Testing second-order perturbation theory for a linear rotor in an axial field

(a) A linear rotor has H = L² + V with V = 2 cos²θ, in units of its rotational constant. E₀ is its lowest energy. Let C be the energy through second order in P = V. First order is too high and the second-order term is negative, which suggests E₀ ≥ C. Prove or refute this.
(b) As in (a), with V = 6 cos²θ.

Bounds are rounded outwards (lower ones down, upper ones up), energy variances are rounded up, and in the proof C is rounded towards E₀. Gaps and percentages come from the rounded numbers as printed.

(a) The ground state has no node, so work among functions of θ alone. Here ∇²ψ = ψ″ + ψ′ cot θ, with weight sin θ. With c = cos θ ∈ [−1, 1], V = 2c².

Without P = 2c² the state is φ = 1, at energy 0. Averaging over the normalized measure, ⟨cⁿ⁺²⟩/⟨cⁿ⟩ = (n + 1)/(n + 3) and odd moments vanish, so ⟨c²⟩ = 1/3 and ⟨c⁴⟩ = 1/5. Then the first order is ⟨2c²⟩ = 2/3. The correction gφ solves −∇²g = 2/3 − 2c², and matching powers gives g = −c²/3. The second order is
  ⟨g(P − 2/3)⟩ = ⟨−2c⁴/3 + 2c²/9⟩ = −2/15 + 2/27 = −8/135
so C = 2/3 − 8/135 = 82/135 < 0.60741.

Let E₁ be the next level in this sector. Without V, level n is n(n + 1). Since
  V = 2c² ≥ 0
min–max gives E₁ ≥ 2. If E₁ ≥ ρ, then (H − E₀)(H − ρ) ≥ 0, so a state of mean energy η < ρ and variance σ² gives Temple's bounds η − σ²/(ρ − η) ≤ E₀ ≤ η.

For ψ = 1 − 7c²/25, (H − 1)ψ = −14c⁴/25 + 3c²/5 − 11/25. Averaging over the normalized measure, ⟨cⁿ⁺²⟩/⟨cⁿ⟩ = (n + 1)/(n + 3) and odd moments vanish, so ⟨c²⟩ = 1/3, ⟨c⁴⟩ = 1/5, ⟨c⁶⟩ = 1/7 and ⟨c⁸⟩ = 1/9. Then
  ‖ψ‖² = ⟨49c⁴/625 − 14c²/25 + 1⟩ = 49/3125 − 14/75 + 1 = 7772/9375
  (ψ, (H − 1)ψ) = ⟨98c⁶/625 − 91c⁴/125 + 452c²/625 − 11/25⟩ = 14/625 − 91/625 + 452/1875 − 11/25 = −604/1875
  ‖(H − 1)ψ‖² = ⟨196c⁸/625 − 84c⁶/125 + 533c⁴/625 − 66c²/125 + 121/625⟩ = 196/5625 − 12/125 + 533/3125 − 22/125 + 121/625 = 3572/28125
so η = 1 + (−604/1875)/(7772/9375) = 1188/1943 and σ² = (3572/28125)/(7772/9375) − (755/1943)² < 0.00221. Thus E₀ ≥ 1188/1943 − 0.00221/(2 − 1188/1943) > 0.60983. That exceeds C, so the claim is true here.

So 0.60983 ≤ E₀ ≤ 0.61143, a gap of 0.26% of the zero-point energy. Numerically (uncertified) E₀ ≈ 0.611314. On the same scale the lower bound misses it by 0.24%, and the upper by 0.019%. C ≈ 0.607407 lies below the numerical E₀ by 0.64% of that scale.

(b) With c = cos θ ∈ [−1, 1], V = 6c².

Without P = 6c² the state is φ = 1, at energy 0. Averaging over the normalized measure, ⟨cⁿ⁺²⟩/⟨cⁿ⟩ = (n + 1)/(n + 3) and odd moments vanish, so ⟨c²⟩ = 1/3 and ⟨c⁴⟩ = 1/5. Then the first order is ⟨6c²⟩ = 2. The correction gφ solves −∇²g = 2 − 6c², and matching powers gives g = −c². The second order is
  ⟨g(P − 2)⟩ = ⟨−6c⁴ + 2c²⟩ = −6/5 + 2/3 = −8/15
so C = 2 − 8/15 = 22/15 < 1.46667.

For real W(θ), integrating ‖ψ′ + Wψ‖² by parts gives H = A†A + U, with A = d/dθ + W and U = V + div W − W², where div W = W′ + W cot θ. As A†A ≥ 0, E₀ ≥ inf U, and a number lies under U if the difference can be written with no negative term. With W = (bc³ + ac) sin θ, U = b²c⁸ + (2ab − b²)c⁶ + (a² − 2ab + 5b)c⁴ + (−a² + 3a − 3b + 6)c² − a, and inf U is largest near a = −1.55 and b = −0.431. For W = (−7c³/16 − 25c/16) sin θ,
  div W = −35c⁴/16 − 27c²/8 + 25/16 and W² = −49c⁸/256 − 301c⁶/256 − 275c⁴/256 + 625c²/256
  U = 49c⁸/256 + 301c⁶/256 − 285c⁴/256 + 47c²/256 + 25/16
  U − 3119/2048 = (c² − 1/2)²(49c⁴/256 + 175c²/128 + 81/512) + 49c⁴/1024 ≥ 0
so E₀ ≥ 3119/2048 > 1.52294. That exceeds C, so the claim is true here.

Upper bound. The mean energy of any trial state is at least E₀. Take ψ = 1 − 2c²/3, so that ψ′ = (4c/3) sin θ. Averaging over the normalized measure, ⟨cⁿ⁺²⟩/⟨cⁿ⟩ = (n + 1)/(n + 3) and odd moments vanish, so ⟨c²⟩ = 1/3, ⟨c⁴⟩ = 1/5 and ⟨c⁶⟩ = 1/7. Then
  norm = ⟨4c⁴/9 − 4c²/3 + 1⟩ = 4/45 − 4/9 + 1 = 29/45
  kinetic = ⟨−16c⁴/9 + 16c²/9⟩ = −16/45 + 16/27 = 32/135
  potential = ⟨8c⁶/3 − 8c⁴ + 6c²⟩ = 8/21 − 8/5 + 2 = 82/105
and E₀ ≤ (32/135 + 82/105)/(29/45) = 962/609 < 1.57964.

A more flexible state does better. Take ψ = 1 − 3c²/4 + 3c⁴/20, so that ψ′ = (3c/2 − 3c³/5) sin θ. With ⟨c⁸⟩ = 1/9 and ⟨c¹⁰⟩ = 1/11 as well,
  norm = ⟨9c⁸/400 − 9c⁶/40 + 69c⁴/80 − 3c²/2 + 1⟩ = 1/400 − 9/280 + 69/400 − 1/2 + 1 = 9/14
  kinetic = ⟨−9c⁸/25 + 54c⁶/25 − 81c⁴/20 + 9c²/4⟩ = −1/25 + 54/175 − 81/100 + 3/4 = 73/350
  potential = ⟨27c¹⁰/200 − 27c⁸/20 + 207c⁶/40 − 9c⁴ + 6c²⟩ = 27/2200 − 3/20 + 207/280 − 9/5 + 2 = 1543/1925
and E₀ ≤ (73/350 + 1543/1925)/(9/14) = 3889/2475 < 1.57132.

So 1.52294 ≤ E₀ ≤ 1.57132, a gap of 3.1% of the zero-point energy. Numerically (uncertified) E₀ ≈ 1.571156. On the same scale the lower bound misses it by 3.1%, and the upper bounds 1.57964 and 1.57132 by 0.54% and 0.010%. C ≈ 1.466667 lies below the numerical E₀ by 6.7% of that scale.